Frustrating spins 1/2 and 5/2 on a doubly bridged pair of triangles

Sites 1, 6 have spin s = 5/2; sites 2, 3, 4, 5 have spin s = 1/2. H = Σ J Sᵢ·Sⱼ over 8 bonds:
J = 1 on 1–2, 1–3, 4–6, 5–6
J = −1 on 2–5, 3–4
J = x on 2–3, 4–5
As x rises from 0, bound the first point x* at which the ground state's total spin changes.

Bounds are rounded outwards (lower ones down, upper ones up), and the intercepts and slopes of the states' lines are rounded up. Percentages come from the printed bounds.

Write H = A + xB. For x ≤ 0, Lieb–Mattis applies to the sublattices {1,6} and {2,3,4,5}, of spins 2×5/2 = 5 and 4×1/2 = 2, so S = 3. Let E be the lowest energy with S = 3, and F that of the other 7 sectors. Certified diagonalization (<0.1 s) gives, at x = 0:
S | multiplets | energy ≥ | slope ⟨B⟩ ≤
0 | 6 | −6.787 | 0.495
1 | 14 | −6.877 | 0.497
2 | 16 | −7.041 | 0.498
3 | 16 | −7.255 | 0.500
4 | 15 | −4.902 | 0.501
5 | 11 | −2.268 | 0.491
6 | 5 | 0.999 | 0.501
The one sector left out has energy ≥ 4.499.

Split B into solvable pieces:
  S₂·S₃ ≥ −(1/2)×(1/2 + 1) = −0.75; likewise S₄·S₅
So B ≥ −2×0.75 = −1.5. By Weyl, F ≥ −7.041 − 1.5x while E's state at x = 0 gives E ≤ −7.254 + 0.5x, so x* ≥ 0.213/2 ≥ 0.106.

E and F are concave, so they lie above their chords and below their states' lines ⟨A⟩ + x⟨B⟩. The spin holds while one of E's lines is under F's chords, and has changed once one of F's lines is under E's chords. A coarse scan first finds the spin changed at x = 5, so start there.
x = 5: E ≥ −7.581 with line −0.19 − 1.478x, and F ≥ −7.592 (S = 0) with line −0.253 − 1.467x.
  −7.254 + 0.5x minus F's chord is −0.213 at 0 and 2.838 at 5, so x* ≥ 5×0.213/3.051 ≥ 0.34.
  −0.253 − 1.467x minus E's chord is 7.002 at 0 and −0.007 at 5, so x* ≤ 5×7.002/7.009 ≤ 5.00.
x = 3: E ≥ −5.767 with line −7.189 + 0.475x, and F ≥ −5.586 (S = 2) with line −6.781 + 0.399x.
  [0, 3] is safe: at worst, where two of E's lines meet at 0.065/0.025, −5.954 < −5.780.
  −7.189 + 0.475x minus F's chord is −0.178 at 3 and 2.778 at 5, so x* ≥ 3 + 2×0.178/2.956 ≥ 3.12.
  −0.253 − 1.467x minus E's chord is 1.113 at 3 and −0.007 at 5, so x* ≤ 3 + 2×1.113/1.12 ≤ 4.99.
x = 4: E ≥ −6.119 with line −0.428 − 1.422x, and F ≥ −6.157 (S = 0) with line −0.691 − 1.366x.
  −7.189 + 0.475x minus F's chord is −0.178 at 3 and 0.868 at 4, so x* ≥ 3 + 1×0.178/1.046 ≥ 3.17.
  −0.691 − 1.366x minus E's chord is 0.978 at 3 and −0.036 at 4, so x* ≤ 3 + 1×0.978/1.014 ≤ 3.97.
x = 3.5: E ≥ −5.582 with line −5.457 − 0.035x, and F ≥ −5.621 (S = 4) with line −3.87 − 0.499x.
  −7.189 + 0.475x minus F's chord is −0.178 at 3 and 0.0945 at 3.5, so x* ≥ 3 + 0.5×0.178/0.2725 ≥ 3.32.
  −3.87 − 0.499x minus E's chord is 0.4 at 3 and −0.0345 at 3.5, so x* ≤ 3 + 0.5×0.4/0.4345 ≤ 3.47.
x = 3.4: E ≥ −5.5974 with line −6.5742 + 0.2874x, and F ≥ −5.5704 (S = 4) with line −3.8703 − 0.4999x.
  [3, 3.4] is safe: at worst, at 3.4, −5.597 < −5.571.
  −6.5742 + 0.2874x minus F's chord is −0.02664 at 3.4 and 0.0527 at 3.5, so x* ≥ 3.4 + 0.1×0.02664/0.07934 ≥ 3.4335.
  −3.8703 − 0.4999x minus E's chord is 0.02744 at 3.4 and −0.03795 at 3.5, so x* ≤ 3.4 + 0.1×0.02744/0.06539 ≤ 3.4420.

So 3.4335 ≤ x* ≤ 3.4420. The width is 0.25% of the lower end, and Weyl's bound reached 3.1% of that end. Classical spins start to cant near 2.50. Further diagonalization finds a ground state with S = 4 at x = 3.45; S = 0 at x = 5 and 10.